Masses 1, 4, 10 and 10 with charges 1, 3, 2 and 2 in a 2D trap, at coupling 0.2

In the 2D continuum (ħ = 1), with no exchange symmetry imposed,
H = p₁²/2 + p₂²/8 + p₃²/20 + p₄²/20 + r₁²/2 + 3r₂²/2 + r₃² + r₄² + 0.6/r₁₂ + 0.4/r₁₃ + 0.4/r₁₄ + 1.2/r₂₃ + 1.2/r₂₄ + 0.8/r₃₄.
Bound the lowest energy E.

Final and intermediate bounds are rounded outwards (lower ones down, upper ones up), with their coefficients rounded in the safe direction. Gaps come from the printed bounds.

1. No repulsion. Dropping the positive repulsion leaves independent oscillators, so E ≥ (1 + √3/2 + √5/5 + √5/5) ≥ 2.760.

2. Tangents. By convexity in r², g/r ≥ 3g/(2d) − gr²/(2d³):
d = 1.4: 0.6/r₁₂ ≥ 0.6428 − 0.219r₁₂²/2
d = 1.4: 0.4/r₁₃ ≥ 0.4285 − 0.146r₁₃²/2
d = 1.4: 0.4/r₁₄ ≥ 0.4285 − 0.146r₁₄²/2
d = 1.2: 1.2/r₂₃ ≥ 1.5 − 0.695r₂₃²/2
d = 1.2: 1.2/r₂₄ ≥ 1.5 − 0.695r₂₄²/2
d = 1.2: 0.8/r₃₄ ≥ 1 − 0.463r₃₄²/2
The potential is then at least 5.4998 + Σ Kᵢⱼrᵢ·rⱼ/2, with K = [0.489, 0.219, 0.146, 0.146; 0.219, 1.391, 0.695, 0.695; 0.146, 0.695, 0.696, 0.463; 0.146, 0.695, 0.463, 0.696].

3. A sum of squares. For symmetric B and the mass matrix M, Σ ‖(∇ⱼ + (Br)ⱼ)ψ‖²/(2mⱼ) ≥ 0 says that the kinetic energy plus r·BM⁻¹Br/2 is at least Σ Bᵢᵢ/mᵢ. B = [0.68, 0.16, 0.12, 0.12; 0.16, 2.21, 0.81, 0.81; 0.12, 0.81, 2.15, 0.66; 0.12, 0.81, 0.66, 2.15] leaves
K − BM⁻¹B = [0.01732, 0.00236, −0.00172, −0.00172; 0.00236, 0.013155, 0.000665, 0.000665; −0.00172, 0.000665, 0.011765, 0.000775; −0.00172, 0.000665, 0.000775, 0.011765],
which is diagonally dominant, hence nonnegative. Dropping it, E ≥ 5.4998 + (0.68 + 2.21/4 + 2.15/10 + 2.15/10) ≥ 7.162.

4. A Gaussian trial state. In exp(−r·Cr/20), ⟨pᵢ²⟩ = Cᵢᵢ/10, and each Cartesian component has the covariance 5C⁻¹. A component of rᵢⱼ has the variance σ² = 5(C⁻¹ᵢᵢ + C⁻¹ⱼⱼ − 2C⁻¹ᵢⱼ), and ⟨1/rᵢⱼ⟩ = √(π/2)/σ. Take C = [6, 2, 1, 1; 2, 21, 9, 9; 1, 9, 18, 8; 1, 9, 8, 18], whose leading minors are 6, 122, 1725, 22300, with C⁻¹ = [3840, −340, −30, −30; −340, 1540, −520, −520; −30, −520, 1725, −505; −30, −520, −505, 1725]/22300.
Kinetic energy: 0.05(6 + 21/4 + 18/10 + 18/10) = 0.7425
Trap: 5(3840 + 3·1540 + 2·1725 + 2·1725)/22300 ≤ 3.4440
Repulsion: √(2230π)·(0.6/√6060 + 0.4/√5625 + 0.4/√5625 + 1.2/√4305 + 1.2/√4305 + 0.8/√4460) ≤ 5.6023
So E ≤ 0.7425 + 3.4440 + 5.6023 ≤ 9.789.

Result: 7.162 ≤ E ≤ 9.789. The gap is 37.4% of the trial energy's rise above step 1, 7.029.

Second case. With no exchange symmetry imposed,
H = p₁²/2 + p₂²/8 + p₃²/20 + p₄²/20 + r₁²/2 + 3r₂²/2 + r₃² + r₄² + 1.5/r₁₂ + 1/r₁₃ + 1/r₁₄ + 3/r₂₃ + 3/r₂₄ + 2/r₃₄.

1. No repulsion. Dropping the positive repulsion leaves independent oscillators, so E ≥ (1 + √3/2 + √5/5 + √5/5) ≥ 2.76.

2. Tangents. By convexity in r², g/r ≥ 3g/(2d) − gr²/(2d³):
d = 1.8: 1.5/r₁₂ ≥ 1.25 − 0.258r₁₂²/2
d = 4: 1/r₁₃ ≥ 0.375 − 0.016r₁₃²/2
d = 1.8: 1/r₁₄ ≥ 0.833 − 0.172r₁₄²/2
d = 1.6: 3/r₂₃ ≥ 2.812 − 0.733r₂₃²/2
d = 1.6: 3/r₂₄ ≥ 2.812 − 0.733r₂₄²/2
d = 1.6: 2/r₃₄ ≥ 1.875 − 0.489r₃₄²/2
The potential is then at least 9.957 + Σ Kᵢⱼrᵢ·rⱼ/2, with K = [0.554, 0.258, 0.016, 0.172; 0.258, 1.276, 0.733, 0.733; 0.016, 0.733, 0.762, 0.489; 0.172, 0.733, 0.489, 0.606].

3. A sum of squares. B = [0.73, 0.2, −0.04, 0.14; 0.2, 2.06, 0.91, 0.92; −0.04, 0.91, 2.23, 0.71; 0.14, 0.92, 0.71, 1.79] leaves
K − BM⁻¹B = [0.00898, −0.00024, −0.00132, 0.00158; −0.00024, 0.00765, 0.0041, 0.00191; −0.00132, 0.0041, 0.005675, −0.00012; 0.00158, 0.00191, −0.00012, 0.00398],
which is diagonally dominant, hence nonnegative. Dropping it, E ≥ 9.957 + (0.73 + 2.06/4 + 2.23/10 + 1.79/10) ≥ 11.60.

4. A Gaussian trial state. Take C = [8, 1, 0, 1; 1, 20, 11, 10; 0, 11, 18, 7; 1, 10, 7, 16], whose leading minors are 8, 159, 1894, 20400, with C⁻¹ = [2584, −136, 136, −136; −136, 1894, −844, −806; 136, −844, 1744, −244; −136, −806, −244, 1894]/20400.
Kinetic energy: 0.05(8 + 20/4 + 18/10 + 16/10) = 0.82
Trap: 5(2584 + 3·1894 + 2·1744 + 2·1894)/20400 ≤ 3.810
Repulsion: √(2040π)·(1.5/√4750 + 1/√4056 + 1/√4750 + 3/√5326 + 3/√5400 + 2/√4126) ≤ 13.213
So E ≤ 0.82 + 3.810 + 13.213 ≤ 17.85.

Result: 11.60 ≤ E ≤ 17.85. The gap is 41.4% of the trial energy's rise above step 1, 15.09.